A particle in a dodecomino with one partition

A B · ·
C D E ·
F G H I
J K L ·

A to L are unit squares. A wall of zero thickness stands between D and E. Bound the lowest eigenvalue λ of the continuum −∇² in the lettered region, with ψ = 0 on its walls. How much does λ rise when one square is removed?

Bounds, including those on each rise, are rounded outwards (lower ones down, upper ones up). Gaps and rises come from the printed bounds.

Enlarging the region lowers λ, so the enclosing 4×4 box gives λ ≥ π²(1/16 + 1/16) ≥ 1.233. Rounding it into a disc of the same area 12 also lowers it (Faber–Krahn), so λ ≥ 2.4048²π/12 ≥ 1.514. Along a wall-to-wall chord of length ℓ, the kinetic energy is at least π²/ℓ² per unit probability. Summed over the axis-parallel chords through a point, 1/ℓ² is 1/16 + 1/16 = 1/8 in F and G; 1/16 + 1/9 = 25/144 in H, J and K; 1/9 + 1/9 = 2/9 in L; 1/16 + 1/4 = 5/16 in A, B, C and D; 1/16 + 1 = 17/16 in I; 1/9 + 1 = 10/9 in E. So λ ≥ π²/8 ≥ 1.233.

The inscribed 2×4 rectangle ABCDFGJK gives λ ≤ 5π²/16 ≤ 3.085. A better trial state mixes the normalized ground states of three rectangles, each extended by zero: u₁ on ABCDFGJK (2×4, level 3.085), u₂ on FGHJKL (3×2, level 3.565) and u₃ on FGHI (4×1, level 10.49). Where they overlap, (∫uᵢuⱼ, ∫∇uᵢ·∇uⱼ) is (0.486, 0.834) for u₁u₂; (0.347, 0.430) for u₁u₃; (0.534, 1.65) for u₂u₃. These are rounded to the safe side, and ψ = 10u₁ + 6u₂ + u₃ has ∫ψ² ≥ 208.668 and ∫|∇ψ|² ≤ 575.81, so λ ≤ 2.760.

Hersch's method gives each shared edge its own number p, and adds p∫ψ² over that edge to the energy on one side and −p∫ψ² on the other, which changes nothing in total. Each square then separates into intervals with these Robin coefficients at their ends (∞ at walls), and λ is at least the lowest square's level. The table gives each interval's two coefficients and its ground state, with rounded constants and coordinates measured within the square, and adds up the exact levels, each rounded down.

square | x ends: ground state | y ends: ground state | level ≥
A | (∞, 0.05): sin(1.60x) | (−1.09, ∞): sinh(0.524(1−y)) | 2.566 − 0.275 = 2.291
B | (−0.05, ∞): sin(1.54(1−x)) | (−1.03, ∞): sinh(0.301(1−y)) | 2.366 − 0.091 = 2.275
C | (∞, −0.28): sin(1.37x) | (−0.27, 1.09): sin(0.641(1−y) + 0.53) | 1.874 + 0.410 = 2.284
D | (0.28, ∞): sin(1.73(1−x)) | (−0.88, 1.03): sinh(0.850(1−y) + 1.2) | 2.996 − 0.722 = 2.274
E | (∞, ∞): sin(πx) | (−2.77, ∞): sinh(2.75(1−y)) | 9.869 − 7.548 = 2.321
F | (∞, −0.44): sin(1.23x) | (0.58, 0.27): cos(0.880y − 0.58) | 1.503 + 0.774 = 2.277
G | (0.44, 0.72): cos(1.02x − 0.41) | (0.52, 0.88): cos(1.11y − 0.44) | 1.042 + 1.230 = 2.272
H | (−0.72, 2.77): sin(0.182(1−x) + 0.065) | (0.69, 2.77): sin(1.50(1−y) + 0.50) | 0.033 + 2.261 = 2.294
I | (−2.77, ∞): sinh(2.75(1−x)) | (∞, ∞): sin(πy) | −7.548 + 9.869 = 2.321
J | (∞, −0.59): sin(1.06x) | (∞, −0.58): sin(1.08y) | 1.133 + 1.159 = 2.292
K | (0.59, 0.48): cos(0.989x − 0.54) | (∞, −0.52): sin(1.14y) | 0.978 + 1.309 = 2.287
L | (−0.48, ∞): sin(1.19(1−x)) | (∞, −0.69): sin(0.935y) | 1.407 + 0.874 = 2.281

Hence λ ≥ 2.272, set by G. Subdividing tightens this. Each row below uses the optimal p on its grid for the lower bound, and Rayleigh–Ritz with piecewise biquadratic functions for the upper one. Graded parts grow as 1:3:5:… from both ends.

parts per side | numbers p | functions | lower | upper | gap/upper | time
1 | 15 | 31 | 2.280 | 2.498 | 8.7% | 10 ms
2 equal | 78 | 157 | 2.331 | 2.467 | 5.5% | 20 ms
4 equal | 348 | 697 | 2.378 | 2.452 | 3.0% | 60 ms
8 equal | 1464 | 2929 | 2.406 | 2.444 | 1.6% | 0.2 s
8 graded | 1464 | 2929 | 2.422 | 2.439 | 0.70% | 0.2 s
16 graded | 6000 | 12001 | 2.4322 | 2.4373 | 0.21% | 0.8 s

The certificate's 2.272 closes 82% of the gap between Faber–Krahn's 1.514 and the upper bound 2.4373.

Removing a square can only raise λ. The same method encloses the new level, here for seven of the squares, favouring the well-occupied ones, beside the (uncertified) probability that each held before. Rises are measured from [2.4322, 2.4373].

removed | probability | lower | upper | rise
A | 1.3% | 2.559 | 2.569 | 4.9% to 5.7%
D | 11% | 3.297 | 3.304 | 35% to 36%
F | 15% | 3.888 | 3.912 | 59% to 61%
G | 33% | 4.694 | 4.699 | 92% to 94%
H, which cuts off E and I | 8.1% | 3.046 | 3.048 | 24% to 26%
K | 13% | 3.377 | 3.384 | 38% to 40%
L | 4.0% | 2.855 | 2.863 | 17% to 18%